Symmetry sectors of spinless fermions on the complete bipartite graph of 2 + 3 sites

The bonds ⟨ij⟩ are 1–3, 1–4, 1–5, 2–3, 2–4, 2–5. N fermions have H = Σ [V nᵢnⱼ − t(cᵢ†cⱼ + cⱼ†cᵢ)]. Enclose the lowest eigenvalue E₀, and find its symmetry, for
  (a) N = 3; t = 1; V = 6
  (b) N = 3; t = 1; V = −2
  (c) N = 3; t = 1; V = −1

The distance from E₀ to the levels of any other sector is rounded down.

(a) Label each site by its occupation, and order the creation operators by site. A symmetry relabels them, and reordering gives a sign. Split the 10 states by their signs under the site swap (1 2)(3 4) and the site swap (1 2). In a sector, the amplitudes of a few configurations fix the rest, and each row below gives Hψ at one of them.

Sector (+ +), on 10101: one level, 12.

Sector (+ −), on 11100, 10110, 10101: [[12, 2, 2], [2, 12, 0], [1, 0, 12]]. Each diagonal entry, less the sizes of the rest of its row, gives the start of a Gershgorin disc: 8, 10, 11. So no level is below 8.

Sector (− +), on 10110, 10101, 00111: [[12, 0, −1], [0, 12, 1], [−2, 4, 0]]. Its characteristic polynomial is x³ − 24x² + 138x + 72 = (x − 12)(x² − 12x − 6). The lowest root is 6 − √42 ≈ −0.4807.

Sector (− −), on 11100, 11001, 10101: [[12, 0, 2], [0, 12, −4], [1, −1, 12]]. Gershgorin's discs start at 10, 8, 10. So no level is below 8.

So E₀ = 6 − √42 ≈ −0.4807, in sector (− +). Every level of the other sectors is at least 8.48 higher. A bound from the fully symmetric sector alone would have been false.

(b) Split the 10 states by their signs under the site swap (1 2)(3 4) and the site swap (1 2).

Sector (+ +), on 10101: one level, −4.

Sector (+ −), on 11100, 10110, 10101: [[−4, 2, 2], [2, −4, 0], [1, 0, −4]]. Its polynomial is x³ + 12x² + 42x + 40 = (x + 4)(x² + 8x + 10). The lowest root is −4 − √6 ≈ −6.4495.

Sector (− +), on 10110, 10101, 00111: [[−4, 0, −1], [0, −4, 1], [−2, 4, 0]]. Gershgorin's discs start at −5, −5, −6. So no level is below −6.

Sector (− −), on 11100, 11001, 10101: [[−4, 0, 2], [0, −4, −4], [1, −1, −4]]. Its polynomial is that of (+ −).

So E₀ = −4 − √6 ≈ −6.4495, in sectors (+ −) and (− −). Every level of the other sectors is at least 0.44 higher. A bound from the fully symmetric sector alone would have been false.

(c) Split the 10 states by their signs under the site swap (1 2)(3 4) and the site swap (1 2).

Sector (+ +), on 10101: one level, −2.

Sector (+ −), on 11100, 10110, 10101: [[−2, 2, 2], [2, −2, 0], [1, 0, −2]]. Its polynomial is x³ + 6x² + 6x − 4 = (x + 2)(x² + 4x − 2). The lowest root is −2 − √6 ≈ −4.4495.

Sector (− +), on 10110, 10101, 00111: [[−2, 0, −1], [0, −2, 1], [−2, 4, 0]]. Its polynomial is x³ + 4x² − 2x − 12 = (x + 2)(x² + 2x − 6). The lowest root is −1 − √7 ≈ −3.6458.

Sector (− −), on 11100, 11001, 10101: [[−2, 0, 2], [0, −2, −4], [1, −1, −2]]. Its polynomial is that of (+ −).

So E₀ = −2 − √6 ≈ −4.4495, in sectors (+ −) and (− −). Every level of the other sectors is at least 0.80 higher. A bound from the fully symmetric sector alone would have been false.